Combining N-representability conditions on a budget: 4 electrons in 7 orbitals of BeGe at 2.80 Å

BeGe, with its nuclei 2.80 Å apart along z. We keep 4 electrons in 7 atom-centred combinations of ROHF/def2-TZVP orbitals of the triplet, and freeze the other 32. They are 1 = s(Be), 2 = p(Ge→Be), 3 = px(Ge), 4 = py(Ge), 5 = pz(Be), 6 = px(Be), 7 = py(Be).

H = Σ h_pq E_pq + ½ Σ (pq|rs)(E_pq E_rs − δ_qr E_ps), where E_pq = a_p†a_q + b_p†b_q, and a and b annihilate up and down electrons. Our bounds are for this finite model, defined by these rounded integrals, with h_pq = h_qp, (pq|rs) = (qp|rs) = (rs|pq) and all others zero. All energies are in millihartree.
h11 = −1028, h22 = −950, h33 = −924, h44 = −924, h55 = −868, h66 = −870, h77 = −870, h12 = −84, h15 = −61, h25 = −91, h36 = −32, h47 = −32
(11|11) = 366, (11|22) = 197, (11|33) = 178, (11|44) = 178, (11|55) = 357, (11|66) = 353, (11|77) = 353, (22|22) = 383, (22|33) = 322, (22|44) = 322, (22|55) = 197, (22|66) = 182, (22|77) = 182, (33|33) = 345, (33|44) = 305, (33|55) = 178, (33|66) = 171, (33|77) = 167, (44|44) = 345, (44|55) = 178, (44|66) = 167, (44|77) = 171, (55|55) = 383, (55|66) = 335, (55|77) = 335, (66|66) = 367, (66|77) = 328, (77|77) = 367
(12|12) = 4, (13|13) = 1, (14|14) = 1, (15|15) = 73, (16|16) = 77, (17|17) = 77, (23|23) = 22, (24|24) = 22, (25|25) = 4, (26|26) = 1, (27|27) = 1, (34|34) = 20, (35|35) = 2, (36|36) = 2, (45|45) = 2, (47|47) = 2, (56|56) = 20, (57|57) = 20, (67|67) = 20
(11|12) = 11, (11|15) = 20, (11|25) = −1, (11|36) = −4, (11|47) = −4, (22|12) = −10, (22|15) = 45, (22|25) = 7, (22|36) = 1, (22|47) = 1, (33|12) = −9, (33|15) = 35, (33|25) = 4, (44|12) = −9, (44|15) = 35, (44|25) = 4, (55|12) = 13, (55|15) = −2, (55|25) = −5, (55|36) = −5, (55|47) = −5, (66|12) = 10, (66|15) = 9, (66|25) = −2, (66|36) = −5, (66|47) = −4, (77|12) = 10, (77|15) = 9, (77|25) = −2, (77|36) = −4, (77|47) = −5
(12|15) = 1, (12|25) = 1, (12|36) = 1, (12|47) = 1, (13|16) = −1, (13|23) = −1, (13|26) = 1, (13|56) = 2, (14|17) = −1, (14|24) = −1, (14|27) = 1, (14|57) = 2, (15|25) = 10, (15|36) = 5, (15|47) = 5, (16|23) = 6, (16|26) = 2, (16|35) = 5, (17|24) = 6, (17|27) = 2, (17|45) = 5, (23|26) = 1, (23|56) = 3, (24|27) = 1, (24|57) = 3, (25|36) = 1, (25|47) = 1, (26|56) = 1, (27|57) = 1, (34|67) = 2, (36|47) = 1

What is the best lower bound on the energy E of the lowest triplet that we can find, if the conditions that we add to P, Q and G may cost 4000 in all? The variational 2-RDM (two-electron reduced density matrix) lower bound, or bootstrap, is a semidefinite program. Its unknowns are the one- and two-body moments (expectation values), and it minimizes ⟨H⟩ under conditions that the true state meets. The moments that it finds, the minimizer, need not be those of any state. They can be taken real, and averaged over spin rotations and the changes of orbitals' signs that leave H unchanged. For an open shell, averaging over rotations makes the program smaller but the bound weaker. We start with the sum rules ⟨N⟩ = 4, ⟨E_pq N⟩ = 4⟨E_pq⟩ and ⟨S²⟩ = 2, and with ⟨O†O⟩ ≥ 0 for every O that removes two electrons (the P condition), adds two (Q) or moves one (G).

For orbital 1, say, n1 = E11, q1 = n1 − 1, S1 is its spin, and s1 projects on single occupation. A configuration lists the number of electrons in each orbital. The upper bound comes from a trial state, here the lowest triplet eigenvector, at −2671.315. Its main configurations, with their weights rounded down, are 2011000 60.8%, 1111000 18.5%, 1101010 3.2%, 1110001 3.2%, 2001010 2.5%, 2010001 2.5%. Numbers are computed in floating point unless they are called proved. Proved bounds are rounded outwards. Unproved energies and gains can be off by 1 in their last digit, as we round them so that they add up. Working uses the printed numbers, an expectation value given without working uses the unrounded moments, and a 0 may be a small number rounded.

P, Q and G give −2681.894, which leaves a gap of 10.579. We show a few of the moments, rounded, in units of 10⁻⁴. We mostly pick ones that differ a lot from the trial state's, or that a test below depends on.
moment | meaning | trial state | minimizer
n2 | electrons in p(Ge→Be) | 2808 | 4615
q3 | excess electrons in px(Ge) | −654 | −1854
q4 | excess electrons in py(Ge) | −654 | −1854
S1·S2 | spin correlation of s(Be) and p(Ge→Be) | −1852 | −2310
S3·S5 | spin correlation of px(Ge) and pz(Be) | −25 | 234
S4·S5 | spin correlation of py(Ge) and pz(Be) | −25 | 234
E52 | an electron from p(Ge→Be) to pz(Be) | 162 | 1077
Against the trial state, the minimizer changes the terms of H that move no electrons by +8.52. Among the others, it saves most on moving an electron from p(Ge→Be) to pz(Be) (−16.17).

Erdahl's T1 condition is ⟨O†O + OO†⟩ ≥ 0 for any sum O of products of three annihilators. The three-body terms cancel. T2 is like T1, but for products of a creator followed by two annihilators. The negative eigenvalues of the whole T1 matrix, over spin orbitals, add up to −1166 in those units, with most weight on products of the orbitals 125 (14%), 122 (11%), 126 (9%) and 127 (9%). Those of T2 add up to −15668, led by 1†12 (5%), 1†13 (2%), 1†14 (2%) and 6†17 (2%).

To find the numbered tests, we scan thousands of simple inequalities at the minimizer, and pick a few that it breaks, favouring short ones with a large estimated gain.

(1) While pz(Be) holds one electron, the other orbitals have spin ½ or 3/2, to make 1 in all. Then S5·S = ½(S² + S5² − (S − S5)²) is 1 or −½. So S5·S ≤ s5.
⟨S5·S⟩ = ⟨¾ s5 + S1·S5 + S2·S5 + S3·S5 + S4·S5 + S5·S6 + S5·S7⟩ = ¾(812) + 52 + (−76) + 234 + 234 + 12 + 12 = 1077
⟨s5 − S5·S⟩ = 812 − 1077 = −265, which is impossible. The trial state gives 138.

(2) X = −q3 − q4, or 2 less the electrons in px(Ge) and py(Ge), takes integer values, so X² ≥ X.
⟨X⟩ = ⟨−q3 − q4⟩ = −(−1854) − (−1854) = 3708
⟨X²⟩ = ⟨2 − s3 − s4 + 2 q3q4⟩ = 20000 − 8146 − 8146 + 2(−308) = 3092
⟨½X(X − 1)⟩ = ½(3092) − ½(3708) = −308, which is impossible. The trial state gives 26.9.

(3) W = 8 S1·S2 + 3 S1·S4 vanishes unless s(Be) has an unpaired electron. If only orbital 2 has one too, W ≥ −6, and if only 4 has, W ≥ −9/4. If both have, W is 11/4 in the quartet and −25/4 or ¾ in the doublets. So W ≥ −(25/4) s1.
⟨(25/4) s1 + 8 S1·S2 + 3 S1·S4⟩ = (25/4)(3113) + 8(−2310) + 3(−573) ≈ −743, which is impossible. The trial state gives 548.

Braces limit O to some orbitals. Three sets in braces give the orbitals for each of O's three factors. Doublet or quartet limits O to that spin. We can ask that a few orbitals have a positive reduced density matrix, with only the electron numbers and spins that the other orbitals can complete. Its higher moments are new unknowns, shared with any other condition on those orbitals.
A condition's cost is its number of Lagrange multipliers: one for an equation or inequality, and r(r + 1)/2 for each spin block with r rows, which makes 3724 for P, Q and G. Its least eigenvalue is that of its matrix at the current minimizer, in the moments' units, with a row for each distinct product of operators. Its gain is the rise in the bound when we add it and solve again. A density matrix has a row for each allowed state. Higher moments are chosen to make the least eigenvalue as large as possible, even where kept conditions share them.
These are the candidates, each tried on its own. Some come from the tests. The others are of types drawn at random, with any orbitals picked from many choices for a large estimated gain, at this minimizer or at the one with another candidate added.
condition | cost | least eigenvalue | gain
(a) (2) alone | 1 | – | 0.716
(b) (1) for every choice of orbitals | 7 | – | 0.384
(c) density matrices of {1,2,3}, {1,2,4}, {1,2,5} and {1,4,7} | 308 | −19 | 2.630
(d) T1 on {1,2,5,6,7} | 875 | −147 | 0.523
(e) doublet T2 on {3,4,6,7}†{1,2}{4,6,7} | 1176 | −101 | 0.405
(f) quartet T2 on {1,2,4,5,7} | 1275 | −94 | 1.188
(g) quartet T2 on {1,2,3,5,6} | 1275 | −94 | 1.188
(h) T1 on {1,5,6,7}{1,2,3,6,7}{2,3,5,6,7} | 2556 | −148 | 0.659

Do the gains add? We try some pairs.
conditions | cost | sum of their gains | gain together
(a) and (c) | 309 | 3.346 | 3.005
(a) and (d) | 876 | 1.239 | 1.075
(a) and (e) | 1177 | 1.121 | 0.980
(b) and (d) | 882 | 0.907 | 0.802
(b) and (f) | 1282 | 1.572 | 1.324
(b) and (h) | 2563 | 1.043 | 0.925
(c) and (g) | 1583 | 3.818 | 2.986
(d) and (h) | 3431 | 1.182 | 0.659
(e) and (f) | 2451 | 1.593 | 1.500
(e) and (g) | 2451 | 1.593 | 1.597
(e) and (h) | 3732 | 1.064 | 1.070
(g) and (h) | 3831 | 1.847 | 1.700
Of these pairs, (c) and (g) overlap most, by 0.832. (e) and (h) help each other most, by 0.006.

These are all the combinations that fit the budget and leave no room for another candidate.
conditions | cost | sum of their gains | gain together
(a), (b), (c), (d), (e) and (f) | 3642 | 5.846 | 3.700
(a), (b), (c), (d), (e) and (g) | 3642 | 5.846 | 3.876
(a), (b), (c), (d), (f) and (g) | 3741 | 6.629 | 4.006
(a), (b), (c), (d) and (h) | 3747 | 4.912 | 3.810
(a), (b), (e), (f) and (g) | 3734 | 3.881 | 2.990
(a), (b), (e) and (h) | 3740 | 2.164 | 1.616
(a), (b), (f) and (h) | 3839 | 2.947 | 2.456
(a), (b), (g) and (h) | 3839 | 2.947 | 2.445
We keep (a), (b), (c), (d), (f) and (g). Adding up the separate gains would have made the same choice.

The gap is now 6.573. What is still wrong with the minimizer?
moment | meaning | trial state | minimizer
n2 | electrons in p(Ge→Be) | 2808 | 4009
q3 | excess electrons in px(Ge) | −654 | −1569
s3 | px(Ge) singly occupied | 9343 | 8428
E51 | an electron from s(Be) to pz(Be) | −435 | −566
E52 | an electron from p(Ge→Be) to pz(Be) | 162 | 766
Against the trial state, the minimizer changes the terms of H that move no electrons by +7.54. Among the others, it saves most on moving an electron from p(Ge→Be) to pz(Be) (−10.78).

The negative eigenvalues of T1 add up to −523, led by 116 (15%), 117 (14%), 127 (10%) and 126 (9%). Those of T2 add up to −6107, led by 6†16 (3%), 6†17 (2%), 7†16 (2%) and 6†36 (2%).

T2′ extends T2 by letting each of its two squares add its own single annihilators, on any of the same orbitals, to O.
Leaving out each addition in turn would lose 0.497, 0.268, 1.256, 0.033, 0.206 and 0.364. For comparison, P, Q and G would leave 9.644 with all of T1 at a cost of 6958, or 0.717 with all of T2′ at a cost of 74781.

For the member of the multiplet with Sz = S, which S₊ annihilates, instead of the average over rotations, P, Q and G alone would cost 10675 and leave an energy gap of 2.042.

For the conditions that we kept, the Lagrange multipliers write H as a constant plus terms with nonnegative expectation values (a sum-of-squares certificate, too long to print). Rounding them and the trial state, checking in exact arithmetic and rounding the result outwards proves −2677.889 ≤ E ≤ −2671.314.
Evaluating the certificate in the trial state shows where the remaining gap is, rounded so as to add up: 1.128 in P, 0.545 in Q, 2.240 in G, 0.107 in (2), 0.351 in (1) for every choice of orbitals, 0.984 in the density matrices of {1,2,3}, {1,2,4}, {1,2,5} and {1,4,7}, 0.342 in T1 on {1,2,5,6,7}, 0.464 in quartet T2 on {1,2,4,5,7} and 0.412 in quartet T2 on {1,2,3,5,6}.